A sum of squares for two coupled anharmonic coordinates

(a) A particle in two dimensions has H = −∇² + V with V = 2x⁴ + 9y⁴ − 4x²y − 4y² (ħ²/2m = 1). E₀ is its lowest energy. Enclose E₀ between a sum of squares and a Gaussian.
(b) As in (a), with V = 4x⁴ + 9y⁴ − 4x²y − 4y².
(c) As in (a), with V = 9x⁴ + 9y⁴ − 4x²y − 4y².

Bounds are rounded outwards (lower ones down, upper ones up). Gaps and percentages come from the rounded numbers as printed.

(a) For any real vector field W, H = ΣAᵢ†Aᵢ + U with Aᵢ = ∂ᵢ + Wᵢ and U = V + div W − |W|². So E₀ ≥ min U.

W = (x, y) has div W = 2 and |W|² = x² + y², so
  U = 2x⁴ + 9y⁴ − 4x²y − x² − 5y² + 2
    = 2(x² − y²/4 − y/2 − 1/2)² + (71/8)(y² − 2y/71 − 30/71)² + (xy − x)² + (106/71)(y − 43/106)² − 35/106
and E₀ ≥ −35/106 > −0.34.

W = (2x/3, 4y/3 − 1/3) has div W = 2 and |W|² = 4x²/9 + 16y²/9 − 8y/9 + 1/9, so
  U = 2x⁴ + 9y⁴ − 4x²y − 4x²/9 − 52y²/9 + 8y/9 + 17/9
    = 2(x² − y²/4 − 2y/3 − 5/18)² + (71/8)(y² − 8y/213 − 254/639)² + (xy − 2x/3)² + 2x²/9 + (7/71)(y − 16/27)² + 217/729
and E₀ ≥ 217/729 > 0.29.

W = (x, 2y − x²) has div W = 3 and |W|² = x⁴ − 4x²y + x² + 4y², so
  U = x⁴ + 9y⁴ − x² − 8y² + 3
    = (x² − 1/2)² + 9(y² − 4/9)² + 35/36
and E₀ ≥ 35/36 > 0.97.

Upper bound. Let ψ² be Gaussian with variances (α, β) and mean (0, y₀), so that its kinetic energy is 1/(4α) + 1/(4β). Here ⟨V⟩ = 6α² + 9y₀⁴ + 54y₀²β + 27β² − 4y₀α − 4y₀² − 4β. With α = 1/3, β = 1/6 and y₀ = 1/6, E₀ ≤ (3/4 + 3/2) + (2/3 + 145/144 − 2/9 − 7/9) = 421/144 < 2.93.

So 0.97 ≤ E₀ ≤ 2.93, a gap of 53% of the zero-point energy (3.67). Numerically (uncertified) E₀ ≈ 2.669. On the same scale the lower bounds −0.34, 0.29 and 0.97 miss it by 82%, 65% and 46%, and the upper by 7.1%.

(b) W = (x, y) has div W = 2 and |W|² = x² + y², so
  U = 4x⁴ + 9y⁴ − 4x²y − x² − 5y² + 2
    = 4(x² − y²/8 − y/4 − 1/4)² + (143/16)(y² − 2y/143 − 50/143)² + (xy − x)² + (107/143)(y − 42/107)² + 58/107
and E₀ ≥ 58/107 > 0.54.

W = (4x/3, 4y/3 − 1/3) has div W = 8/3 and |W|² = 16x²/9 + 16y²/9 − 8y/9 + 1/9, so
  U = 4x⁴ + 9y⁴ − 4x²y − 16x²/9 − 52y²/9 + 8y/9 + 23/9
    = 4(x² − y/2 − 2/9)² + 9(y² − 61/162)² + 3155/2916
and E₀ ≥ 3155/2916 > 1.08.

W = (3x/2, 2y − x²) has div W = 7/2 and |W|² = x⁴ − 4x²y + 9x²/4 + 4y², so
  U = 3x⁴ + 9y⁴ − 9x²/4 − 8y² + 7/2
    = 3(x² − 3/8)² + 9(y² − 4/9)² + 749/576
and E₀ ≥ 749/576 > 1.30.

Upper bound. Here ⟨V⟩ = 12α² + 9y₀⁴ + 54y₀²β + 27β² − 4y₀α − 4y₀² − 4β. With α = 1/5, β = 1/5 and y₀ = 0, E₀ ≤ (5/4 + 5/4) + (12/25 + 27/25 − 4/5) = 163/50 = 3.26.

So 1.30 ≤ E₀ ≤ 3.26, a gap of 52% of the zero-point energy (3.76). Numerically (uncertified) E₀ ≈ 3.061. On the same scale the lower bounds 0.54, 1.08 and 1.30 miss it by 67%, 53% and 47%, and the upper by 5.3%.

(c) W = (3x/2, 3y/2) has div W = 3 and |W|² = 9x²/4 + 9y²/4, so
  U = 9x⁴ + 9y⁴ − 4x²y − 9x²/4 − 25y²/4 + 3
    = 9(x² − y²/12 − 5y/36 − 11/72)² + (143/16)(y² − 5y/429 − 335/858)² + (3/2)(xy − x/2)² + x²/8 + (93/286)(y − 265/372)² + 3757/2976
and E₀ ≥ 3757/2976 > 1.26.

W = (2x, 3y/2 − 1/4) has div W = 7/2 and |W|² = 4x² + 9y²/4 − 3y/4 + 1/16, so
  U = 9x⁴ + 9y⁴ − 4x²y − 4x² − 25y²/4 + 3y/4 + 55/16
    = 9(x² − 2y/9 − 2/9)² + 9(y² − 29/72)² + (5/9)(y − 1/8)² + 439/288
and E₀ ≥ 439/288 > 1.52.

W = (2x, 2y − x²) has div W = 4 and |W|² = x⁴ − 4x²y + 4x² + 4y², so
  U = 8x⁴ + 9y⁴ − 4x² − 8y² + 4
    = 8(x² − 1/4)² + 9(y² − 4/9)² + 31/18
and E₀ ≥ 31/18 > 1.72.

Upper bound. Here ⟨V⟩ = 27α² + 9y₀⁴ + 54y₀²β + 27β² − 4y₀α − 4y₀² − 4β. With α = 1/6, β = 1/6 and y₀ = 0, E₀ ≤ (3/2 + 3/2) + (3/4 + 3/4 − 2/3) = 23/6 < 3.84.

So 1.72 ≤ E₀ ≤ 3.84, a gap of 51% of the zero-point energy (4.16). Numerically (uncertified) E₀ ≈ 3.611. On the same scale the lower bounds 1.26, 1.52 and 1.72 miss it by 57%, 50% and 45%, and the upper by 5.5%.